Free energy of a spin-1/2 Heisenberg cluster on an open chain of 11

Quantum spins a, b, c, d, e, f, g, h, i, j, k of size 1/2 have H = ΣJ S·S′ = a·b + b·c + c·d + d·e + e·f + f·g + g·h + h·i + i·j + j·k. With ħ and Boltzmann's constant 1, bound F = −T ln Z at T = 1.

Bounds are rounded outwards (lower ones down, upper ones up), and the gaps between them come from the printed numbers.

There are 2¹¹ = 2048 states. With X = S(S + 1) = 3/4, the means mₙ of Hⁿ over them are m₁ = 0, m₂ = ΣJ²XX′/3 = (10×(3/4)²)/3 = 15/8 and, with no triangles, m₃ = −ΣJ³XX′/6 = −(10×(3/4)²)/6 = −15/16. Exact integer traces give the next ones as 303/32, −915/64, 5007/64, −13125/64.

Adding angular momenta, b·(a + c) ≥ −1, d·(c + e) ≥ −1, f·(e + g) ≥ −1, h·(g + i) ≥ −1 and j·(i + k) ≥ −1, so H ≥ −5. Parallel spins give the ceiling 5/2.

Z/2048 is the mean over the spectrum of φ(x) = exp(−x), whose derivatives alternate in sign. A Gauss, Radau or Lobatto rule replaces the spectrum by a few weighted nodes with the same first K moments. It fixes none, one or both of those two ends as nodes, and the others are the roots of an orthogonal polynomial. By Hermite's remainder it overestimates Z if it has a node at −5, and otherwise underestimates it.
K = 2: Radau gives (3/43) φ(−5) + (40/43) φ(3/8) ≈ 10.35 + 0.64, so F ≥ −10.022.
   Radau gives (10/13) φ(−3/4) + (3/13) φ(5/2) ≈ 1.628 + 0.019, so F ≤ −8.123.
K = 3: Lobatto gives (9/316) φ(−5) + 0.8014 φ(−6/17) + (33/194) φ(5/2) ≈ 4.227 + 1.141 + 0.014, so F ≥ −9.308.
   Gauss, from the roots of 8x² + 4x − 15, gives 0.4102 φ((−1 − √31)/4) + 0.5898 φ((−1 + √31)/4) ≈ 2.119 + 0.188, so F ≤ −8.460.
K = 4: Radau, from the roots of 110x² − 23x − 177, gives (39/3584) φ(−5) + 0.51381 φ(−1.1683) + 0.4753 φ(1.377) ≈ 1.615 + 1.653 + 0.120, so F ≥ −8.845.
   Radau, from the roots of 10x² + 18x − 9, gives 0.2351 φ((−9 − 3√19)/10) + 0.6659 φ((−9 + 3√19)/10) + (39/394) φ(5/2) ≈ 2.138 + 0.443 + 0.008, so F ≤ −8.575.
K = 5: Lobatto, from the roots of 1510x² + 1545x − 1773, gives 0.005495 φ(−5) + 0.3328 φ(−1.710) + 0.5834 φ(0.6867) + 0.07834 φ(5/2) ≈ 0.816 + 1.840 + 0.294 + 0.006, so F ≥ −8.709.
   Gauss, from the roots of 130x³ + 185x² − 564x − 225, gives 0.11636 φ(−2.7655) + 0.5726 φ(−0.3663) + 0.31106 φ(1.709) ≈ 1.849 + 0.826 + 0.056, so F ≤ −8.629.
K = 6: Radau, from the roots of x³ + 0.4252x² − 4.130x − 0.1251, gives 0.002827 φ(−5) + 0.1905 φ(−2.242) + 0.5587 φ(−0.03020) + 0.2480 φ(1.847) ≈ 0.420 + 1.793 + 0.576 + 0.039, so F ≥ −8.665.
   Radau, from the roots of 8280x³ + 24890x² − 12330x − 26127, gives 0.0636926 φ(−3.16135) + 0.4437 φ(−0.9244) + 0.4366 φ(1.080) + 0.05605 φ(5/2) ≈ 1.5033 + 1.1183 + 0.1483 + 0.0046, so F ≤ −8.645.

Twenty traces took 2 s. Gaps are relative to −T ln 2048 − F, which is 1.03 at the last row's midpoint, and K = 11 is skipped.
K | F ≥ | F ≤ | gap
6 | −8.665 | −8.645 | 1.9%
7 | −8.6548 | −8.6503 | 0.44%
8 | −8.65241 | −8.65153 | 0.085%
9 | −8.65198 | −8.65181 | 0.017%
10 | −8.651898 | −8.651869 | 0.0028%
12 | −8.65188123 | −8.65188063 | 5.8×10⁻⁵%
For the lower bound at K = 6, the bond-by-bond floor −15/2 gives −8.702, and the floor −4.64 from a certified diagonalization gives −8.661.

Lieb's coherent-state bounds put Z/2048 between those of classical spins of lengths S and S + 1. On this tree they are products of sinh(u)/u over bonds, where u is |J|/T times the two lengths. The shorter spins have u = 1/4 (×10) and the longer ones 9/4 (×10), so −14.98 ≤ F ≤ −7.72.

The susceptibility has χT = tr M²e^(−H/T)/Z, with M = ΣSᶻ. The same rules bound that trace, on the spectrum weighted by M², and it is divided by the opposite bound on Z. The mean of M² over all states is ΣX/3 = 11/4, that of M²H is (2/9)ΣJXX′ = 5/4, and higher powers of H give 163/32, 245/64, 2745/128, 2615/256. With K = 12:
T | F ≥ | F ≤ | χT ≥ | χT ≤
4 | −30.742 | −30.741 | 2.437 | 2.438
2 | −15.750 | −15.749 | 2.131 | 2.132
1 | −8.652 | −8.651 | 1.586 | 1.587
1/2 | −5.763 | −5.761 | 0.883 | 0.887
1/4 | −4.96 | −4.90 | 0.32 | 0.57